The order of 3 forms of C₅H₄FN, by two-sided energy bounds

A. 2-Fluoropyridine, C₅H₄FN, is the planar ring N–C(F)–CH–CH–CH–CH, numbered 1 to 6 in that order, with F7 on C2. The ring atoms lie on a circle in the yz plane, with z pointing from its centre to N1 and numbers increasing from +z towards +y, and outside bonds are radial. It has N1–C2 = 1.31, C2–C3 = 1.40, C3–C4 = 1.40, C4–C5 = 1.40, C5–C6 = 1.40, C6–N1 = 1.33, C2–F7 = 1.33 and C–H = 1.09 Å. Its state is the lowest ¹A′ in Cs, from π₁² π₂² π₃² π₄².
B. 3-Fluoropyridine, C₅H₄FN, is the planar ring N–CH–C(F)–CH–CH–CH, numbered 1 to 6 in that order, with F7 on C3. The ring atoms lie on a circle in the yz plane, with z pointing from its centre to N1 and numbers increasing from +z towards +y, and outside bonds are radial. It has N1–C2 = 1.33, C2–C3 = 1.40, C3–C4 = 1.39, C4–C5 = 1.40, C5–C6 = 1.40, C6–N1 = 1.33, C3–F7 = 1.34 and C–H = 1.09 Å. Its state is the lowest ¹A′ in Cs, from π₁² π₂² π₃² π₄².
C. 4-Fluoropyridine, C₅H₄FN, is the planar ring N–CH–CH–C(F)–CH–CH, numbered 1 to 6 in that order, with F7 on C4. The ring atoms lie on a circle in the yz plane, with z pointing from its centre to N1 and numbers increasing from +z towards +y, and outside bonds are radial. Its bonds, and their symmetric copies, are N1–C2 = 1.33, C2–C3 = 1.40, C3–C4 = 1.39, C4–F7 = 1.33 and C–H = 1.09 Å. Its state is the lowest ¹A₁ in C₂v, from π₁² π₂² π₃² π₄².

At each geometry Ĥ is the Coulomb Hamiltonian of 8 π electrons (42 more are frozen) in 7 orbitals: the highest occupied π orbitals of restricted Hartree–Fock in cc-pVDZ, and the virtual combinations that complete the STO-3G π space by largest overlap. Its rounded integrals define a finite-basis problem, not the continuum one. Bound the energy differences, in mEh, from k Lanczos steps on each Hartree–Fock (HF) determinant. Bounds are rounded outwards. Widths are taken from the printed bounds; other table entries, intermediate steps and diagnostics use unrounded values.

As exceptions, Ritz differences, bounds on differences and percentages based on them come from bounds that are already rounded. The percentage after “at least” is rounded down.

Count each spectrum from its own HF energy (−345.575 Eh for A), so that the first Lanczos element is a₁ = 0. Later diagonal elements are a_k, and off-diagonal ones b_k. β is the second level rounded down, proved by an untimed Cholesky factorization of the whole matrix with its lowest state lifted. Percentages are the largest uncertified weights of excitations.
form | HF energy | states | second level | β | largest part of b₁² | b₁ | a₂ | b₂
A | 0 | 490 | 45% π₄ → π₅ | 173 | 17% π₃ π₄ → π₅ π₆ | 234.72 | 887.10 | 424.41
B | 9.57731 | 490 | 46% π₄ → π₅ | 168 | 18% π₃ π₄ → π₅ π₆ | 236.90 | 870.38 | 417.49
C | 6.23443 | 260 | 32% π₃ → π₅ | 302 | 17% π₃ π₄ → π₅ π₆ | 235.05 | 883.11 | 422.74

The lowest Ritz value U is an upper bound, and Temple's U − σ²/(β − U) a lower one. Lehmann's, the best from the same moments, is the lowest level after adding the diagonal element that makes β an eigenvalue. Take k = 2. For A, U = 887.10/2 − √(887.10²/4 + 234.72²) ≈ −58.28, with the residual σ = 424.41×58.28/√(234.72² + 58.28²) = 102.27, so Temple gives −58.28 − 102.27²/231.28 ≈ −103.6. Lehmann's extra element is 173 + 424.41²/(887.10 − 173 + 234.72²/173) = 347.4, which gives −95.7. For C, U = 883.11/2 − √(883.11²/4 + 235.05²) ≈ −58.66, with the residual σ = 422.74×58.66/√(235.05² + 58.66²) = 102.36, so Temple gives −58.66 − 102.36²/360.66 ≈ −87.8. Lehmann's extra element is 302 + 422.74²/(883.11 − 302 + 235.05²/302) = 535.9, which gives −81.8.

To enclose the difference between C and A (uncertified, 5.816), start from that of the HF energies, add a bound on the first one's correlation energy, and subtract the opposite bound on the second's. The correlation energies shown use Lehmann's bound:
k | ms | correlation, A | correlation, C | Ritz difference (no bound) | Temple | Lehmann | width/difference
1 | 0.8 | [−318.5, 0] | [−183.0, 0] | 6.2 | [−176.8, 324.8] | [−176.8, 324.8] | 86
2 | 1 | [−95.7, −58.2] | [−81.8, −58.6] | 5.8 | [−23.4, 51.3] | [−17.4, 43.4] | 10
3 | 2 | [−76.1, −66.8] | [−72.9, −67.2] | 5.83 | [−3.3, 19.7] | [0.1, 15.2] | 2.6
4 | 2 | [−71.2, −68.9] | [−70.8, −69.4] | 5.73 | [3.5, 9.1] | [4.3, 8.1] | 0.65
6 | 3 | [−69.65, −69.52] | [−70.017, −69.941] | 5.81 | [5.704, 5.984] | [5.737, 5.944] | 0.036
8 | 3 | [−69.575, −69.556] | [−69.985, −69.975] | 5.82 | [5.785, 5.861] | [5.805, 5.835] | 0.0052
10 | 4 | [−69.566, −69.563] | [−69.984, −69.982] | 5.82 | [5.812, 5.821] | [5.813, 5.819] | 0.0010

Against the uncertified −69.56 and −69.98, the printed upper bounds at k = 4 are off by 0.66 and 0.58, which cancel to 0.08 in their difference. In the enclosure they add, along with Lehmann's 1.64 and 0.82, to 3.7 before its own rounding. The first row to prove that C lies above A is k = 3. Correlation within this space lowers the difference by at least 6.6%.

form | largest weights (uncertified) | correlation, k = 10 | above A | kJ/mol | CCSD(T), kJ/mol
A | 91% RHF and 2.1% π₃ π₄ → π₅ π₆ | [−69.566, −69.563] | 0 | 0 | 0
B | 90% RHF and 2.4% π₃ π₄ → π₅ π₆ | [−71.647, −71.645] | [7.493, 7.499] | [19.67, 19.69] | 21.7
C | 90% RHF and 2.3% π₃ π₄ → π₅ π₆ | [−69.984, −69.982] | [5.813, 5.819] | [15.26, 15.28] | 18

The last column, uncertified, correlates the valence electrons in all of cc-pVDZ. It puts C 18% above the middle of its interval, an effect of the small space that the bounds do not cover.